Order of two Bloch levels at k = (1/2, 1/2, 0) in a rhombohedral lattice with space group R3̄

A particle in the infinite continuum has H = −∇² + V, with

V = 0.6 C₁ − 0.4 C₂
C₁ = cos(x + z) + cos(y − z) + cos(x − y − z)
C₂ = cos(3x − y + z) + cos(2x − 3y − z) + cos(x + 2y − z)

The coordinates are the phases bᵢ·r of the conventional cell's reciprocal basis, so ∇² = ∂x² + ∂x∂y + ∂y² + 0.75∂z², with energies in units of ħ²b₁²/2m. Reciprocal vectors G = (h, j, l) have integer entries with j + l − h divisible by 3, and |G|² = h² + hj + j² + 0.75l².

At Bloch vector k = (1/2, 1/2, 0), sector A is even under (x, y, z) → (−x, −y, −z). Sector B is odd under (−x, −y, −z). Bound their lowest levels, E_A and E_B, and Δ = E_B − E_A.

Bounds are rounded outwards (lower ones down, upper ones up). Percentages, and bounds on Δ for this V, come from the printed numbers.

Term by term V ≥ −(0.6×3 + 0.4×3) = −3, and subdividing the cell proves V ≥ v = −1.83.

Sector A has symmetrized waves of kinetic energy 0.75, 1, 2.25, …, of which 21 are needed.

function | kinetic energy t | mean square
f₁ = cos(x/2 + y/2) | 0.75 | 1/2
f₂ = cos(x/2 − y/2 + z) | 1 | 1/2
f₃ = cos(3x/2 − 3y/2) | 2.25 | 1/2
f₄ = cos(3x/2 − y/2 − z) | 2.5 | 1/2
f₅ = cos(x/2 − 3y/2 − z) | 2.5 | 1/2
f₆ = cos(x/2 − y/2 − 2z) | 3.25 | 1/2
f₇ = cos(3x/2 + y/2 + z) | 4 | 1/2
f₈ = cos(x/2 + 3y/2 − z) | 4 | 1/2
f₉ = cos(3x/2 − y/2 + 2z) | 4.75 | 1/2
f₁₀ = cos(x/2 − 3y/2 + 2z) | 4.75 | 1/2
f₁₁ = cos(5x/2 − y/2) | 5.25 | 1/2
f₁₂ = cos(5x/2 − 3y/2 + z) | 5.5 | 1/2
f₁₃ = cos(3x/2 + 3y/2) | 6.75 | 1/2
f₁₄ = cos(5x/2 − 5y/2 − z) | 7 | 1/2
f₁₅ = cos(3x/2 − 5y/2 − 2z) | 7.75 | 1/2
f₁₆ = cos(5x/2 − 7y/2) | 9.75 | 1/2
f₁₇ = cos(3x/2 − 7y/2 − z) | 10 | 1/2
f₁₈ = cos(x/2 + 5y/2 − 2z) | 10.75 | 1/2
f₁₉ = cos(7x/2 − y/2 + z) | 11.5 | 1/2
f₂₀ = cos(7x/2 − 3y/2 + 2z) | 12.25 | 1/2
f₂₁ = cos(3x/2 + 5y/2 − z) | 13 | 1/2

C₁f₁ = f₂ + (1/2) f₄ + (1/2) f₅ + (1/2) f₇ + (1/2) f₈
C₂f₁ = (1/2) f₈ + (1/2) f₁₂ + (1/2) f₁₄ + (1/2) f₁₇ + (1/2) f₁₉ + (1/2) f₂₁
Vf₁ = 0.6 f₂ + 0.3 f₄ + 0.3 f₅ + 0.3 f₇ + 0.1 f₈ − 0.2 f₁₂ − 0.2 f₁₄ − 0.2 f₁₇ − 0.2 f₁₉ − 0.2 f₂₁
C₁f₂ = f₁ + (1/2) f₃ + (1/2) f₆ + (1/2) f₉ + (1/2) f₁₀
C₂f₂ = (1/2) f₁₁ + (1/2) f₁₃ + (1/2) f₁₅ + (1/2) f₁₆ + (1/2) f₁₈ + (1/2) f₂₀
Vf₂ = 0.6 f₁ + 0.3 f₃ + 0.3 f₆ + 0.3 f₉ + 0.3 f₁₀ − 0.2 f₁₁ − 0.2 f₁₃ − 0.2 f₁₅ − 0.2 f₁₆ − 0.2 f₁₈ − 0.2 f₂₀

So f₁ has energy θ = 0.75, and squared couplings (after normalization) w₂ = 0.6² = 0.36, w₄ = 0.3² = 0.09, w₅ = 0.3² = 0.09, w₇ = 0.3² = 0.09, w₈ = 0.1² = 0.01, w₁₂ = 0.2² = 0.04, w₁₄ = 0.2² = 0.04, w₁₇ = 0.2² = 0.04, w₁₉ = 0.2² = 0.04 and w₂₁ = 0.2² = 0.04. Orthogonal to f₁ and f₂, H ≥ t + v ≥ 2.25 − 1.83 = 0.42. So E = −0.07 is a lower bound if the Schur complement of H − E on f₁ and f₂ is nonnegative. Each other function lowers that by at most the product of its couplings over t + v − E, which leaves 1/2 × [[a, b], [b, c]], with
a = 0.82 − 0.18/0.74 − 0.1/2.24 − 0.04/3.74 − 0.04/5.24 − 0.04/8.24 − 0.04/9.74 − 0.04/11.24 ≥ 0.501
c = 1.07 − 0.09/0.49 − 0.09/1.49 − 0.18/2.99 − 0.04/3.49 − 0.04/4.99 − 0.04/5.99 − 0.04/7.99 − 0.04/8.99 − 0.04/10.49 ≥ 0.726
b = 0.6
As a > 0 and ac ≥ b², E_A ≥ −0.07. From above, f₁ + u f₂ has energy (0.75 + 1.2 u + u²)/(1 + u²), and u = −0.81 gives E_A ≤ 0.27.

Sector B starts at t = 0.75, 1, 2.25, …, of which 20 are needed.

function | t | mean square
g₁ = sin(x/2 + y/2) | 0.75 | 1/2
g₂ = sin(3x/2 − y/2 − z) | 2.5 | 1/2
g₃ = sin(x/2 − 3y/2 − z) | 2.5 | 1/2
g₄ = sin(3x/2 + y/2 + z) | 4 | 1/2
g₅ = sin(x/2 + 3y/2 − z) | 4 | 1/2
g₆ = sin(x/2 − 3y/2 + 2z) | 4.75 | 1/2
g₇ = sin(x/2 − 5y/2) | 5.25 | 1/2
g₈ = sin(5x/2 − 3y/2 + z) | 5.5 | 1/2
g₉ = sin(3x/2 + y/2 − 2z) | 6.25 | 1/2
g₁₀ = sin(3x/2 + 3y/2) | 6.75 | 1/2
g₁₁ = sin(5x/2 − 5y/2 − z) | 7 | 1/2
g₁₂ = sin(5x/2 − 3y/2 − 2z) | 7.75 | 1/2
g₁₃ = sin(5x/2 − 5y/2 + 2z) | 9.25 | 1/2
g₁₄ = sin(3x/2 − 7y/2 − z) | 10 | 1/2
g₁₅ = sin(x/2 + 5y/2 − 2z) | 10.75 | 1/2
g₁₆ = sin(7x/2 − y/2 + z) | 11.5 | 1/2
g₁₇ = sin(3x/2 + 5y/2 − z) | 13 | 1/2
g₁₈ = sin(7x/2 + y/2) | 14.25 | 1/2
g₁₉ = sin(3x/2 − 9y/2) | 15.75 | 1/2
g₂₀ = sin(3x/2 + 7y/2 − 2z) | 22.75 | 1/2

C₁g₁ = (1/2) g₂ − (1/2) g₃ + (1/2) g₄ + (1/2) g₅
C₂g₁ = −(1/2) g₅ − (1/2) g₈ + (1/2) g₁₁ − (1/2) g₁₄ + (1/2) g₁₆ + (1/2) g₁₇
Vg₁ = 0.3 g₂ − 0.3 g₃ + 0.3 g₄ + 0.5 g₅ + 0.2 g₈ − 0.2 g₁₁ + 0.2 g₁₄ − 0.2 g₁₆ − 0.2 g₁₇
C₁g₅ = (1/2) g₁ − (1/2) g₆ − (1/2) g₇ + (1/2) g₉ + (1/2) g₁₀ + (1/2) g₁₅
C₂g₅ = −(1/2) g₁ + (1/2) g₁₂ − (1/2) g₁₃ + (1/2) g₁₈ − (1/2) g₁₉ + (1/2) g₂₀
Vg₅ = 0.5 g₁ − 0.3 g₆ − 0.3 g₇ + 0.3 g₉ + 0.3 g₁₀ − 0.2 g₁₂ + 0.2 g₁₃ + 0.3 g₁₅ − 0.2 g₁₈ + 0.2 g₁₉ − 0.2 g₂₀

Here θ = 0.75, and w₂ = 0.3² = 0.09, w₃ = 0.3² = 0.09, w₄ = 0.3² = 0.09, w₅ = 0.5² = 0.25, w₈ = 0.2² = 0.04, w₁₁ = 0.2² = 0.04, w₁₄ = 0.2² = 0.04, w₁₆ = 0.2² = 0.04 and w₁₇ = 0.2² = 0.04. Keeping g₁ and g₅, with E = −0.84 below 1 − 1.83:
a = 1.59 − 0.18/1.51 − 0.09/3.01 − 0.04/4.51 − 0.04/6.01 − 0.04/9.01 − 0.04/10.51 − 0.04/12.01 ≥ 1.413
c = 4.84 − 0.09/3.76 − 0.09/4.26 − 0.09/5.26 − 0.09/5.76 − 0.04/6.76 − 0.04/8.26 − 0.09/9.76 − 0.04/13.26 − 0.04/14.76 − 0.04/21.76 ≥ 4.734
b = 0.5
As a > 0 and ac ≥ b², E_B ≥ −0.84. From above, g₁ + u g₅ has energy (0.75 + u + 4 u²)/(1 + u²), and u = −0.15 gives E_B ≤ 0.68.

So far −1.11 ≤ Δ ≤ 0.75, which leaves the order open. Now let P project on a sector's n functions of least kinetic energy, listed above or not. Ritz's upper bound ignores the rest. Schur's lower bound keeps the couplings to them, but lowers V to −1.83 among them. Aronszajn's lowers W = V + 1.83 ≥ 0 to WP(PWP)⁻¹PW, and also bounds the second level, which Temple's inequality needs.

sector | n | Ritz (upper) | Schur | Aronszajn | Temple | (upper − best lower)/splitting | time
A | 1 | 0.75 | −1.05 | −0.86 | no bound | 398% | 4 ms
A | 3 | 0.25 | −0.05 | 0.00 | −0.91 | 62% | 4 ms
A | 8 | 0.156 | 0.106 | 0.109 | −0.068 | 12% | 5 ms
A | 18 | 0.134 | 0.117 | 0.118 | 0.009 | 4.0% | 7 ms
A | 42 | 0.1226 | 0.1197 | 0.1198 | 0.0944 | 0.69% | 12 ms
A | 94 | 0.120113 | 0.120091 | 0.120091 | 0.119686 | 0.0054% | 30 ms
A | 207 | 0.12009369 | 0.12009308 | 0.12009309 | 0.12007455 | 0.00015% | 0.1 s
B | 1 | 0.75 | −0.84 | −0.84 | no bound | 393% | 4 ms
B | 3 | 0.75 | 0.17 | 0.26 | no bound | 121% | 4 ms
B | 8 | 0.559 | 0.511 | 0.514 | −0.579 | 11% | 5 ms
B | 18 | 0.537 | 0.522 | 0.522 | 0.074 | 3.7% | 6 ms
B | 42 | 0.5287 | 0.5244 | 0.5244 | 0.3578 | 1.1% | 19 ms
B | 94 | 0.525005 | 0.524929 | 0.524930 | 0.519355 | 0.019% | 27 ms
B | 207 | 0.52493597 | 0.52493527 | 0.52493527 | 0.52484514 | 0.00017% | 0.1 s

Hence 0.40484158 ≤ Δ ≤ 0.40484288, and A is lower. Among all the levels at this k (uncertified), E_A is band 1 and E_B is band 2.

First-order perturbation theory gives Δ = 0, missing the splitting. Second order gives 0.75 − 0.36/0.25 − 0.18/1.75 − 0.1/3.25 − 0.04/4.75 − 0.04/6.25 − 0.04/9.25 − 0.04/10.75 − 0.04/12.25 ≈ −0.8498 for A, which is provably too low, by about 240% of |Δ|. For B it gives 0.75 − 0.18/1.75 − 0.34/3.25 − 0.04/4.75 − 0.04/6.25 − 0.04/9.25 − 0.04/10.75 − 0.04/12.25 ≈ 0.5164, which is provably too low, by about 2.1% of |Δ|.

By Hellmann–Feynman, ⟨C⟩ is a level's slope in that term's amplitude. Every term has mean 0 in f₁ and g₁. The means in the converged states are uncertified, and the last column is proved.

term | mean in state A | in state B | Δ without the term
C₁ | −1.35 | −0.55 | [−0.000001, 0.000001]
C₂ | 0.08 | 0.27 | [0.482, 0.483]